Grand potential of free fermions on the simple cubic lattice with second neighbours at T = 1

The infinite simple cubic lattice with second neighbours has a site at each integer (r₁,r₂,r₃). Bonds join sites that differ by (1,0,0), (0,1,0), (0,0,1), (1,−1,0), (1,1,0), (1,0,−1), (1,0,1), (0,1,−1) or (0,1,1). Spinless fermions hop with the one-particle matrix h, whose elements are −1 on every bond, at zero chemical potential. With Boltzmann's constant 1, bound W = −T ln 2 − Ω, where Ω is the grand potential per site.

Bounds are rounded outwards (lower ones down, upper ones up), and the gaps between them come from the printed numbers.

Over h's eigenvalues ε, Ω = ⟨ε⟩/2 − T⟨ln 2cosh(ε/2T)⟩. So W is the mean of g(x) = ln cosh((1/2)√x) over the spectrum of x = h². As a sum of T ln(1 + x/ν²) over Matsubara frequencies ν, g has derivatives of alternating sign. The largest absolute row sum of h is 18, so x ≤ 324.

Summing the squares in a row of hᵏ gives the diagonal of h²ᵏ.
h²: 18×1² = 18; h⁴: 18² + 6×8² + 20×6² + 6×5² + 48×2² + 12×1² = 1782; h⁶: 120² + 6×111² + 12×93² + 8×60² + 6×48² + 24×42² + 24×33² + 12×18² + 24×15² + 6×13² + 24×12² + 32×6² + 72×3² + 12×1² = 318780.

For k = 0, 1, …, the moments mₖ = ⟨xᵏ⟩ begin 1, 18, 1782, 318780, 68695830, 16191208908, 4035869441604. The means of (324 − x)xᵏ begin 306, 4050, 258588, 34588890, 6066240012, 1210082244588.

A Gauss, Radau or Lobatto rule replaces the spectrum by a few weighted nodes with the same moments up to order K, fixing none, one or both ends of x's range as nodes. The others are the roots of a polynomial that is orthogonal under the weight which vanishes at those ends. The rule integrates a Hermite interpolant of g, whose remainder has one sign, so rules with a node at 0 give lower bounds and the others upper bounds.
K = 1: Lobatto gives (17/18) g(0) + (1/18) g(324), so W ≥ 0.461.
   Gauss gives g(18), so W ≤ 1.443.
K = 2: Radau gives (9/11) g(0) + (2/11) g(99), so W ≥ 0.778.
   Radau gives (578/587) g(225/17) + (9/587) g(324) ≈ 1.1342 + 0.1274, so W ≤ 1.262.
K = 3: Lobatto gives 0.7487 g(0) + 0.2438 g(63.85) + 0.007507 g(324) ≈ 0 + 0.805 + 0.062, so W ≥ 0.867.
   Gauss, from the roots of 81x² − 15928x + 142362, gives 0.9516 g(9.386) + 0.04843 g(187.3) ≈ 0.842 + 0.298, so W ≤ 1.140.
K = 4: Radau, from the roots of 7909x² − 2063145x + 64182965, gives 0.6410 g(0) + 0.3323 g(36.11) + 0.026701 g(224.75) ≈ 0 + 0.7689 + 0.1816, so W ≥ 0.950.
   Radau, from the roots of 193597x² − 29434935x + 225979169, gives 0.9321 g(8.110) + 0.06413 g(143.9) + 0.003736 g(324) ≈ 0.734 + 0.340 + 0.031, so W ≤ 1.105.

Gaps are relative to the last row's midpoint, W ≈ 1.04, and some odd K are skipped.
K | W ≥ | W ≤ | gap/W
5 | 0.982 | 1.077 | 9.1%
6 | 1.005 | 1.065 | 5.8%
7 | 1.016 | 1.054 | 3.7%
8 | 1.023 | 1.048 | 2.4%
10 | 1.030 | 1.041 | 1.1%
12 | 1.0329 | 1.0373 | 0.42%
14 | 1.0341 | 1.0362 | 0.20%
These rules and 14 exact moments took 0.2 s. The high-temperature series begins 9/4 − 297/32 + 1771/16 − 1853697/1024 ≈ −1707, with growing terms. Over a range of T, K = 8 gives:
T | W ≥ | W ≤
4 | 0.473496 | 0.473502
2 | 0.7475 | 0.7487
1 | 1.023 | 1.048
1/2 | 1.213 | 1.311
1/4 | 1.313 | 1.479

Now reverse the hopping's sign on the (0,1,0) bonds.
h²: 18×1² = 18; h⁴: 18² + 2×8² + 4×6² + 6×5² + 64×2² + 12×1² = 1014; h⁶: 8×69² + 4×63² + 4×45² + 5×24² + 16×21² + 20×18² + 2×15² + 6×13² + 32×12² + 16×9² + 48×6² + 88×3² + 12×1² = 88380.
The moments become 1, 18, 1014, 88380, 9882390, 1288936908, …, first differing at m₂. With the same K for both models, it takes K = 5 to prove that this lowers Ω, by W ≥ 1.085 against the old bound, W ≤ 1.077.